Delsarte–Yudin bounds for 87 particles on the sphere S² with the Hertzian repulsion max(0, 1 − r/0.8)^(5/2)

N = 87 classical particles lie on the unit sphere in ℝ³, and r is the chord between two. The energy E sums max(0, 1 − r/0.8)^(5/2) over all 3741 pairs, and E₀ is its minimum. Particles may coincide.

Bounds are rounded outwards (lower ones down, upper ones up). Gaps and the slack on the trial come from the printed bounds.

Write max(0, 1 − r/0.8)^(5/2) as f(t), with t = x·y = 1 − r²/2. The zonal polynomials of S² are P₁ = t, P₂ = (3t² − 1)/2, P₃ = (5t³ − 3t)/2, P₄ = (35t⁴ − 30t² + 3)/8, P₅ = (63t⁵ − 70t³ + 15t)/8, … By the addition theorem, each structure factor S_k = 1 + (2/87) Σ_pairs P_k(t) is a sum of squares. For h = Σ c_k P_k,
E = 3784.5 c₀ − 43.5 h(1) + Σ_pairs (f − h) + 43.5 Σ_(k≥1) c_k S_k,
so E₀ ≥ 3784.5 c₀ − 43.5 h(1) if h ≤ f and c₁, c₂, … ≥ 0. Numerically f = 0.0203 + 0.0577 P₁ + 0.0860 P₂ + 0.102 P₃ + 0.105 P₄ + 0.0963 P₅ + 0.0811 P₆ + 0.0633 P₇ + 0.0470 P₈ + … No coefficient with 1 ≤ k ≤ 20 is below −10⁻⁵.

Linear programs find h, and interval arithmetic proves h ≤ f. The dual optimum (uncertified) gives a particle w partners at each contact point t, and its first negative S_k shows the least degree worth trying next. Up to degree 4 nothing beats h = 0 noticeably.
degree | t (w) with w ≥ 0.01 | f(t) | lower bound | next S_k ≤ −0.002 (k ≤ 30) | seconds
5 | −0.778 (23.8), −0.013 (38.2), 0.752 (24) | 0, 0, 0.005 | 5.2 | S₆ = −26 | 0.1
7 | −0.863 (14.9), −0.35 (28), 0.32 (28), 0.836 (15.2) | 0, 0, 0, 0.043 | 28.4 | S₈ = −22 | 0.05
9 | −0.908 (10.1), −0.546 (20.5), −0.017 (24.3), 0.513 (20.5), 0.878 (10.6) | 0, 0, 0, 0, 0.091 | 41.68 | S₁₀ = −19 | 0.1
12 | −1 (1), …, 0.06 (17.5), 0.44 (15), 0.734 (10.4), 0.919 (5.8) | 0, …, 0, 0, 0.002, 0.174 | 44.649 | S₁₄ = −4.2 | 0.2
30 | −0.97 (3.2), …, 0.569 (3.4), 0.726 (8.6), 0.811 (1.2), 0.918 (5.7) | 0, …, 0, 0.002, 0.026, 0.171 | 44.833 | – | 0.3

The best of 300 descents has, numerically, the point group D3, 15 kinds of site and the Delaunay coordinations 5 (×18), 6 (×63), 7 (×6), with t from −0.999 to 0.930. Its S_k start 0, 1.2×10⁻⁵, 4×10⁻⁸, 2.7×10⁻⁵, 9.6×10⁻⁶, 0.00050, 0.00082, 0.00069. Its verified energy gives 44.833 ≤ E₀ ≤ 45.007. Random positions average 76.01, so the correlation energy (the amount that the upper bound saves) is 31.00. Relative to the correlation energy, the gap is 128% at degree 5, 54% at 7, 11% at 9, 1.2% at 12 and 0.56% at 30.

A short certificate is exactly
h = 0.01668 + 0.0491 P₁ + 0.0721 P₂ + 0.0841 P₃ + 0.0822 P₄ + 0.0717 P₅ + 0.0541 P₆ + 0.0366 P₇ + 0.0197 P₈ + 0.0087 P₉,
with h ≤ f proved on 39 subintervals. It has h(1) = 0.49498 against f(1) = 1, so E₀ ≥ 41.59. Its slack on the trial is 3.42. From unrounded values, the S_k supply 0.1% of that. The table shares out the rest, assigning the trial's pairs to the nearest local minimum of f − h.
t | P₁, P₂, P₃, P₄, P₅, P₆, P₇, P₈, P₉ | f | h | pairs | share of slack
−0.909 | −0.909, 0.739, −0.514, 0.263, −0.02, −0.187, 0.332, −0.403, 0.396 | 0 | −0.00007 | 552 | 17.1%
−0.547 | −0.547, −0.051, 0.411, −0.355, 0.021, 0.275, −0.297, 0.064, 0.198 | 0 | −4×10⁻⁷ | 747 | 8.5%
−0.016 | −0.016, −0.5, 0.024, 0.374, −0.03, −0.311, 0.035, 0.271, −0.039 | 0 | −0.00005 | 1089 | 22.3%
0.514 | 0.514, −0.104, −0.432, −0.31, 0.058, 0.313, 0.249, −0.034, −0.255 | 0 | −2×10⁻⁶ | 675 | 14.0%
0.77 | 0.77, 0.389, −0.014, −0.31, −0.419, −0.333, −0.117, 0.122, 0.282 | 0.00904 | 0.00838 | 411 | 11.9%
0.878 | 0.878, 0.656, 0.375, 0.084, −0.167, −0.339, −0.41, −0.378, −0.262 | 0.09051 | 0.09051 | 267 | 26.1%

The same h gives E₀ ≥ 0.00834N² − 0.24749N for every N.
N | lower | upper
85 | 39.21 | 42.43
86 | 40.39 | 43.71
87 | 41.59 | 45.007
88 | 42.80 | 46.33
89 | 44.03 | 47.68